FH₃¹¹⁺ as an irregular cluster: a two-sided bound from Temple's inequality, with the next level bounded by Sturmians

An electron moves around these fixed nuclei, with positions (x, y, z) in bohr:
  1: charge 9 at (0, 0, 0)
  2: charge 1 at (−0.22, 0.19, 0.11)
  3: charge 1 at (−0.18, −0.12, 0.14)
  4: charge 1 at (0.23, 0.06, 0.15)
E is the ground-state energy. In atomic units, without the constant repulsion between the nuclei, H = −∇²/2 + V, where V is the sum over the nuclei of −(charge)/(distance from the nucleus). Write Δ for ∇².
A variational calculation with many Gaussians gives E ≈ −51.01 (computed). It guides the search, but the proof does not rely on it. The task is to bound E from both sides, without a basis set. Proved bounds are rounded outwards at each step, and the window comes from the printed bounds.

Let E₁ be the next level. On these states (H − E)(H − E₁) ≥ 0, as no level lies between. For a trial state with mean ⟨H⟩ < E₁ and variance σ² = ⟨H²⟩ − ⟨H⟩², that gives
  ⟨H⟩ − σ²/(E₁ − ⟨H⟩) ≤ E ≤ ⟨H⟩ (Temple's inequality).
E₁ may be replaced by a proved lower bound that is still above ⟨H⟩, but not by a variational estimate, which is too high. So first bound E₁ from below.

Let T = (k² − ∇²)/2. By the Birman–Schwinger principle, H has as many levels below −k²/2 as −kT⁻¹V has eigenvalues above k. For one nucleus of charge Z, that operator's eigenvalues are Z/n, and its eigenfunctions are the Sturmians of shell n, which are hydrogen-like orbitals that all have the exponent k. Keep the shells n ≤ N on each nucleus, and raise its other eigenvalues to Z/(N + 1). In the inner product ⟨f|T|g⟩, that gives
  −kT⁻¹V ≤ C + F,
where the number C is the sum of Z/(N + 1) over the nuclei, and F is the sum of Z(1/n − 1/(N + 1)) times the projection on each shell that is kept. F has finite rank, so its eigenvalues are those of a small matrix of the Sturmians' overlaps. These are polynomials times exponentials, such as (1 + kR) exp(−kR) for two 1s Sturmians a distance R apart. If C plus F's second largest eigenvalue on these states is at most k, then E₁ ≥ −k²/2. Here are the smallest such k, rounded up, as shells are added:
  N | size of the matrix | C | k | F's two largest eigenvalues | −k²/2, rounded down
  1 | 4 | 6.000 | 6.48 | 4.844, 0.477 | −21
  2 | 20 | 4.000 | 6.07 | 6.757, 2.070 | −19
One more step, not shown, raises the bound by less than 5% of its distance from the computed E, so it is not kept. At k = 6.07, the condition was verified in interval arithmetic, which proves E₁ ≥ −19.

Terms that are alike share a coefficient, and are written as sums:
  Σ is over all the nuclei
  Σ_A is over nucleus 1
  Σ_B is over nucleus 2
  Σ_C is over nucleus 3
  Σ_K is over the pair (1, 3), 0.26 apart
  Σ_L is over the pair (1, 2), 0.31 apart
  Σ_M is over the pair (1, 4), 0.28 apart
  Σ_N is over the pair (2, 3), 0.31 apart
Inside a sum, a is the electron's distance from the first nucleus and b from the second. So |∇a| = 1 and Δa = 2/a, and c = ∇a·∇b is the cosine of the angle between the directions to the two nuclei. Also r² = x² + y² + z².

Now take ψ = P, with P a combination of Slater-like functions, so that Hψ = VP − ΔP/2. The variance is the mean square of Hψ/ψ − ⟨H⟩, the deviation of the local energy. The tables of regions show where that is large, but do not steer the search. Each round scans a fixed list of functions, with exponents and constants sized from the variational calculation, skipping any that are nearly combinations of those in use. Of the candidates that do not raise ⟨H⟩ too far, it keeps the one that gives the least σ². The others shown are sampled afterwards, favouring a low σ² or ⟨H⟩ but leaving out near-ties with the one kept. These rounds are only computed, and the last state is then treated rigorously.

Using the computed E, draw an exponent at random near 0.9√(−2E), and round it. Start with equal orbitals on all the nuclei, P = Σ(exp(−8.6a)).
Then ⟨H⟩ ≈ −34.3 and σ² ≈ 2000. Temple's correction is about 2000/15 ≈ 130.

Round 1. The variance comes from these regions:
  region | probability | share of σ² | mean deviation there
  within 0.1 of nucleus 1 | 7% | 12% | −50
  within 0.1 of nucleus 2 | 5% | 27% | 70
  within 0.1 of nucleus 3 | 5% | 24% | 60
  within 0.1 of nucleus 4 | 4% | 26% | 70
  in between | 71% | 11% | −8
  over 0.3 from every nucleus | 8% | under 0.5% | −7
Some of the candidates have these Laplacians:
  f = Σ_K((b² − a²) exp(−30b)), Δf = Σ_K((60a²/b − 180b − 900a² + 120ac + 900b²) exp(−30b)).
  f = Σ_B(exp(−8.6a)/(0.2 + a)), Δf = Σ_B((−17.2/(a(0.2 + a)) + 73.96/(0.2 + a) − 2/(a(0.2 + a)²) + 17.2/(0.2 + a)² + 2/(0.2 + a)³) exp(−8.6a)).
  f = Σ_A(exp(−8.6a)), Δf = Σ_A((73.96 − 17.2/a) exp(−8.6a)).
  f = Σ_N(exp(−8.6a)/(0.5 + b)), Δf = Σ_N((−17.2/(a(0.5 + b)) + 73.96/(0.5 + b) − 2/(b(0.5 + b)²) + 17.2c/(0.5 + b)² + 2/(0.5 + b)³) exp(−8.6a)).
  f = Σ_K(exp(−6.88a − 1.72b)), Δf = Σ_K((−13.76/a − 3.44/b + 2.9584(17 + 8c)) exp(−6.88a − 1.72b)).
  f = Σ_M(b² exp(−8.6a)), Δf = Σ_M((6 − 17.2b²/a + 73.96b² − 34.4bc) exp(−8.6a)).
With the coefficients that minimize σ² for each of the 90 candidates, the results include:
  function | its coefficient | ⟨H⟩ | σ²
  Σ_K((b² − a²) exp(−30b)) | 5.2 | −34.87 | 1660
  Σ_B(exp(−8.6a)/(0.2 + a)) | −0.12 | −36.06 | 1650
  Σ_A(exp(−8.6a)) | 150 | −50.77 | 20.5
  Σ_N(exp(−8.6a)/(0.5 + b)) | −0.41 | −35.87 | 1870
  Σ_K(exp(−6.88a − 1.72b)) | 290 | −48.89 | 252
  Σ_M(b² exp(−8.6a)) | 180 | −38.00 | 441
Keep Σ_A(exp(−8.6a)). Rounded, P = Σ(exp(−8.6a)) + 100 Σ_A(exp(−8.6a)).
Then ⟨H⟩ ≈ −50.76 and σ² ≈ 21. Temple's correction is about 21/32 ≈ 0.66.

Round 2. The variance comes from these regions:
  region | probability | share of σ² | mean deviation there
  within 0.1 of nucleus 1 | 24% | 61% | −4
  within 0.1 of nucleus 2 | 1% | under 0.5% | −1.3
  within 0.1 of nucleus 3 | 1% | 2% | −4
  within 0.1 of nucleus 4 | 1% | under 0.5% | −2.0
  in between | 67% | 24% | 1.2
  over 0.3 from every nucleus | 6% | 13% | 7
Some of the candidates have these Laplacians:
  f = Σ_K((b² − a²) exp(−15b)), Δf = Σ_K((30a²/b − 90b − 225a² + 60ac + 225b²) exp(−15b)).
  f = Σ_K((a² − b²) exp(−15a)), Δf = Σ_K((−90a + 30b²/a + 225a² − 225b² + 60bc) exp(−15a)).
  f = Σ_A(exp(−15a)), Δf = Σ_A((225 − 30/a) exp(−15a)).
  f = Σ_C(exp(−8.6a)/(0.5 + a)), Δf = Σ_C((−17.2/(a(0.5 + a)) + 73.96/(0.5 + a) − 2/(a(0.5 + a)²) + 17.2/(0.5 + a)² + 2/(0.5 + a)³) exp(−8.6a)).
  f = Σ_A(a exp(−8.6a)), Δf = Σ_A((2/a − 34.4 + 73.96a) exp(−8.6a)).
With the coefficients that minimize σ² for each of the 89 candidates, the results include:
  function | its coefficient | ⟨H⟩ | σ²
  Σ_K((b² − a²) exp(−15b)) | −20 | −50.772 | 20.1
  Σ_K((a² − b²) exp(−15a)) | −88 | −50.784 | 14.0
  Σ_A(exp(−15a)) | 8.3 | −50.846 | 8.26
  Σ_C(exp(−8.6a)/(0.5 + a)) | 0.79 | −50.772 | 20.2
  Σ_A(a exp(−8.6a)) | −38 | −50.949 | 3.93
Keep Σ_A(a exp(−8.6a)). Rounded, P = Σ(exp(−8.6a)) + 80 Σ_A(exp(−8.6a)) − 40 Σ_A(a exp(−8.6a)).
Then ⟨H⟩ ≈ −50.95 and σ² ≈ 4.0. Temple's correction is about 4.0/32 ≈ 0.13.

Round 3. The variance comes from these regions:
  region | probability | share of σ² | mean deviation there
  within 0.1 of nucleus 1 | 27% | 11% | 0.2
  within 0.1 of nucleus 2 | 1% | 3% | −1
  within 0.1 of nucleus 3 | 1% | 9% | −5
  within 0.1 of nucleus 4 | 1% | 3% | −2.2
  in between | 66% | 62% | −0.2
  over 0.3 from every nucleus | 4% | 12% | 3.2
Some of the candidates have these Laplacians:
  f = Σ_L((a² − b²) exp(−30a)), Δf = Σ_L((−180a + 60b²/a + 900a² − 900b² + 120bc) exp(−30a)).
  f = Σ_N(exp(−4.3a − 8.6b)), Δf = Σ_N((−8.6/a − 17.2/b + 18.49(5 + 4c)) exp(−4.3a − 8.6b)).
  f = z exp(−15√(0.05 + r²)), Δf = (225r²z/(0.05 + r²) + 15r²z/((0.05 + r²)√(0.05 + r²)) − 75z/√(0.05 + r²)) exp(−15√(0.05 + r²)).
  f = Σ_L(a² exp(−8.6b)), Δf = Σ_L((6 − 17.2a²/b + 73.96a² − 34.4ac) exp(−8.6b)).
  f = Σ_K(exp(−8.6a − 4.3b)), Δf = Σ_K((−17.2/a − 8.6/b + 18.49(5 + 4c)) exp(−8.6a − 4.3b)).
With the coefficients that minimize σ² for each of the 88 candidates, the results include:
  function | its coefficient | ⟨H⟩ | σ²
  Σ_L((a² − b²) exp(−30a)) | 5.4 | −50.957 | 3.68
  Σ_N(exp(−4.3a − 8.6b)) | 3.4 | −50.956 | 3.56
  z exp(−15√(0.05 + r²)) | 340 | −50.985 | 1.99
  Σ_L(a² exp(−8.6b)) | −4.5 | −50.953 | 3.57
  Σ_K(exp(−6.88a − 1.72b)) | 17 | −50.979 | 2.09
  Σ_K(exp(−8.6a − 4.3b)) | 12 | −50.973 | 2.49
Keep z exp(−15√(0.05 + r²)). Rounded, P = Σ(exp(−8.6a)) + 80 Σ_A(exp(−8.6a)) − 39 Σ_A(a exp(−8.6a)) + 300z exp(−15√(0.05 + r²)).
Then ⟨H⟩ ≈ −50.986 and σ² ≈ 2.0. Temple's correction is about 2.0/32 ≈ 0.063.

Round 4. The variance comes from these regions:
  region | probability | share of σ² | mean deviation there
  within 0.1 of nucleus 1 | 27% | 11% | 0.1
  within 0.1 of nucleus 2 | 1% | 6% | −0.5
  within 0.1 of nucleus 3 | 1% | 11% | −3.6
  within 0.1 of nucleus 4 | 1% | 4% | −1.3
  in between | 66% | 47% | −0.1
  over 0.3 from every nucleus | 4% | 21% | 3.1
Some of the candidates have these Laplacians:
  f = r² exp(−8.6√(0.02 + r²)), Δf = (6 + 73.96r⁴/(0.02 + r²) + 8.6r⁴/((0.02 + r²)√(0.02 + r²)) − 60.2r²/√(0.02 + r²)) exp(−8.6√(0.02 + r²)).
  f = Σ_C(a² exp(−30a)), Δf = Σ_C((6 − 180a + 900a²) exp(−30a)).
  f = Σ_K(a exp(−8.6b)), Δf = Σ_K((2/a − 17.2a/b + 73.96a − 17.2c) exp(−8.6b)).
  f = y exp(−8.6√(0.05 + r²))/(0.05 + r²), Δf = (−43y/((0.05 + r²)√(0.05 + r²)) − 10y/(0.05 + r²)² + 73.96r²y/(0.05 + r²)² + 43r²y/((0.05 + r²)²√(0.05 + r²)) + 8r²y/(0.05 + r²)³) exp(−8.6√(0.05 + r²)).
  f = Σ_L((a − b) exp(−8.6a)), Δf = Σ_L((2/a − 17.2(a − b)/a − 2/b + 17.2(c − 1) + 73.96(a − b)) exp(−8.6a)).
With the coefficients that minimize σ² for each of the 87 candidates, the results include:
  function | its coefficient | ⟨H⟩ | σ²
  Σ_A(exp(−15a)) | −3.5 | −50.999 | 1.46
  r² exp(−8.6√(0.02 + r²)) | −47 | −51.003 | 1.19
  Σ_C(a² exp(−30a)) | no gain (meaning under about 1%)
  Σ_K(a exp(−8.6b)) | no gain
  y exp(−8.6√(0.05 + r²))/(0.05 + r²) | 0.68 | −50.986 | 1.94
  Σ_L((a − b) exp(−8.6a)) | 13 | −50.999 | 1.31
Keep r² exp(−8.6√(0.02 + r²)). Rounded, P = Σ(exp(−8.6a)) + 80 Σ_A(exp(−8.6a)) − 33 Σ_A(a exp(−8.6a)) + 300z exp(−15√(0.05 + r²)) − 50r² exp(−8.6√(0.02 + r²)).
Then ⟨H⟩ ≈ −51.002 and σ² ≈ 1.2. Temple's correction is about 1.2/32 ≈ 0.038.
One more round finds a smaller σ², but it is below the search's preset floor on σ², so that state is not kept, and the search stops.

For the last state kept, integration with interval arithmetic on boxes, with separate bounds at the nuclei and far away, gives −51.0048 ≤ ⟨H⟩ ≤ −50.9985 and σ² ≤ 1.23. Temple's correction is at most 1.23/31.9 ≤ 0.0386, which proves −51.0434 ≤ E ≤ −50.9985, a window of 0.045.